TM gap above band 3 of a hexagonal photonic crystal of round rods, with plane group p31m

Light in the plane of an infinite crystal obeys −∇²E = (2πν)² εE, for the field perpendicular to the plane, where ν is 1 over the vacuum wavelength. The cell is spanned by two unit vectors 120° apart. With centres in fractional coordinates, ε = 9 in discs of radius 0.05 centred at (1/3, 2/3) and (2/3, 1/3); ε = 9 in discs of radius 0.08 centred at (0, 0.35), (0.35, 0) and (0.65, 0.65); and ε = 1 elsewhere. Bound max ν₃(k) and min ν₄(k) over the Brillouin zone.

Bounds, including that on |k|, are rounded outwards (lower ones down, upper ones up). So are the percentages that bound gap/midgap, which come from the printed bounds on ν.

Wave vectors are listed in the reciprocal basis, so exp(2πi G·r) is periodic for integers G = (h, j), and |G|² = (4/3)[h² + hj + j²]. The discs fill f = 2×π×0.05²/(√3/2) ≈ 0.01814 and 3×π×0.08²/(√3/2) ≈ 0.06965 of the cell. So ε has mean 1.702 and Fourier coefficients 8 × Σ f F S, where F = 2J₁(x)/x at x = 2π|G| × radius, and S is the mean of exp(−2πi G·r) over the centres. These are the first few, with each entry calculated from unrounded values:

G | G² | x | F | S | coefficient
(1, 0) | 4/3 | 0.36, 0.58 | 0.984, 0.958 | −0.5, −0.059 | −0.103
(1, 1) | 4 | 0.63, 1.01 | 0.951, 0.879 | 1, −0.495 − 0.856i | −0.104 − 0.419i
(2, 0) | 16/3 | 0.73, 1.16 | 0.936, 0.841 | −0.5, 0.127 | −0.008
(2, 1) | 28/3 | 0.96, 1.54 | 0.889, 0.733 | −0.5, 0.018 + 0.150i | −0.057 + 0.061i
(3, 0) | 12 | 1.09, 1.74 | 0.859, 0.666 | 1, 0.967 | 0.484
(2, 2) | 16 | 1.26, 2.01 | 0.815, 0.573 | 1, −0.476 + 0.830i | −0.034 + 0.265i
(3, 1) | 52/3 | 1.31, 2.09 | 0.801, 0.544 | −0.5, −0.149 − 0.177i | −0.103 − 0.054i

Write [g] for a function's matrix in the kept plane waves. Ritz's method, with [ε], gives upper bounds. By Cauchy–Schwarz, multiplication by a positive g is at least the operator that is [1/g]⁻¹ on those waves and 0 on the rest. Apply that to g = c − ε, with a constant c > 9. The omitted waves then decouple and see ε = c. So replacing [ε] by c − [1/g]⁻¹ gives lower bounds, so long as each omitted wave has |k + G|² ≥ cν².

Symmetry and time reversal leave 1/12 of the zone, a triangle with corners Γ = (0, 0), M = (1/2, 0) and K = (1/3, 1/3). There |k| ≤ 0.66667, so c = (least omitted |G| − 0.66667)²/0.95², rounded down, serves up to ν = 0.95. Where a coarse search puts the edges:

waves | next G² | c | ν₃ at Γ | ν₄ at Γ | time
13 | 16/3 | 2.99 | ≤ 0.724, no lower bound | ≤ 0.884, no lower bound | 2 ms
43 | 52/3 | 13.5 | [0.598, 0.675] | [0.708, 0.857] | 6 ms
121 | 48 | 43.4 | [0.6560, 0.6624] | [0.819, 0.836] | 39 ms
349 | 388/3 | 126 | [0.6606, 0.6620] | [0.8286, 0.8309] | 0.5 s

With 349 waves, the symmetry points and corners have:

k | vacuum ν² | ν₃ | ν₄
Γ | 0, 4/3 (×6) | [0.660, 0.662] | [0.828, 0.831]
M | 1/3 (×2), 1 (×2) | [0.623, 0.625] | [0.829, 0.832]
K | 4/9 (×3), 16/9 (×3) | [0.509, 0.511] | [0.887, 0.890]

The quadratic form is convex in k. So on a triangle, the top Ritz value in the centre's three lowest states is greatest at a corner, and bounds ν₃ from above. Five triangles give ν₃ ≤ 0.6714:

corners | its ν there
Γ, (1/8, 0), (1/12, 1/12) | 0.6714, 0.6562, 0.6536
(1/12, 1/12), (1/4, 0), (1/6, 1/6) | 0.6572, 0.6497, 0.6199
(1/8, 0), (1/4, 0), (1/12, 1/12) | 0.6563, 0.6433, 0.6541
(1/6, 1/6), M, K | 0.6271, 0.6608, 0.5240
(1/4, 0), M, (1/6, 1/6) | 0.6471, 0.6321, 0.6258

For ν₄, take the lower-bound form, replace it by its tangent in k at the centre, and add a large penalty, of rank three, on its own three lowest states there. The least eigenvalue is then at most ν₄², and concave in k, so it's least at a corner. Five triangles give ν₄ ≥ 0.8060:

corners | its ν there
Γ, (1/4, 0), (1/12, 1/12) | 0.8150, 0.8220, 0.8283
(1/12, 1/12), (1/4, 0), (1/6, 1/6) | 0.8255, 0.8257, 0.8359
(1/6, 1/6), (1/3, 1/12), K | 0.8338, 0.8285, 0.8748
(1/4, 0), M, (1/6, 1/6) | 0.8269, 0.8133, 0.8293
(1/3, 1/12), M, K | 0.8323, 0.8060, 0.8689

Now bisect the worst cell repeatedly, each half keeping its parent's bound if that is better.

triangles | max ν₃ ≤ | min ν₄ ≥ | gap/midgap ≥ | time
1 + 1 | 0.7720 | 0.7521 | not proved | 0.5 s
5 + 5 | 0.6714 | 0.8060 | 18.2% | 2.7 s
20 + 20 | 0.6620 | 0.8271 | 22.1% | 9.1 s
20 + 80 | 0.6620 | 0.8286 | 22.3% | 30 s

So 0.6620 < ν < 0.8286 has no TM mode. Conversely ν₃ ≥ 0.6606 at Γ and ν₄ ≤ 0.8309 there too, which encloses both edges and limits the ratio to 22.9%. Before rounding, the cutoff's uncertainty in those two levels makes up nearly all of the enclosures' combined width. Those two Ritz states hold 81% and 62% of their electric energy where ε = 9.

TE modes fill this gap: band 2 runs from below 0.544 at M to above 0.949 at Γ.

With 151 waves and other sizes:

radius | max ν₃ | min ν₄
0.035, 0.065 | [0.730, 0.741] | [0.908, 0.922]
0.045, 0.075 | [0.677, 0.687] | [0.850, 0.865]
0.055, 0.085 | [0.632, 0.641] | [0.779, 0.795]
0.065, 0.095 | [0.595, 0.603] | [0.716, 0.727]

Raising ε anywhere lowers every frequency, so 0.687 < ν < 0.779 stays free of TM modes even if each radius errs independently by up to 0.005.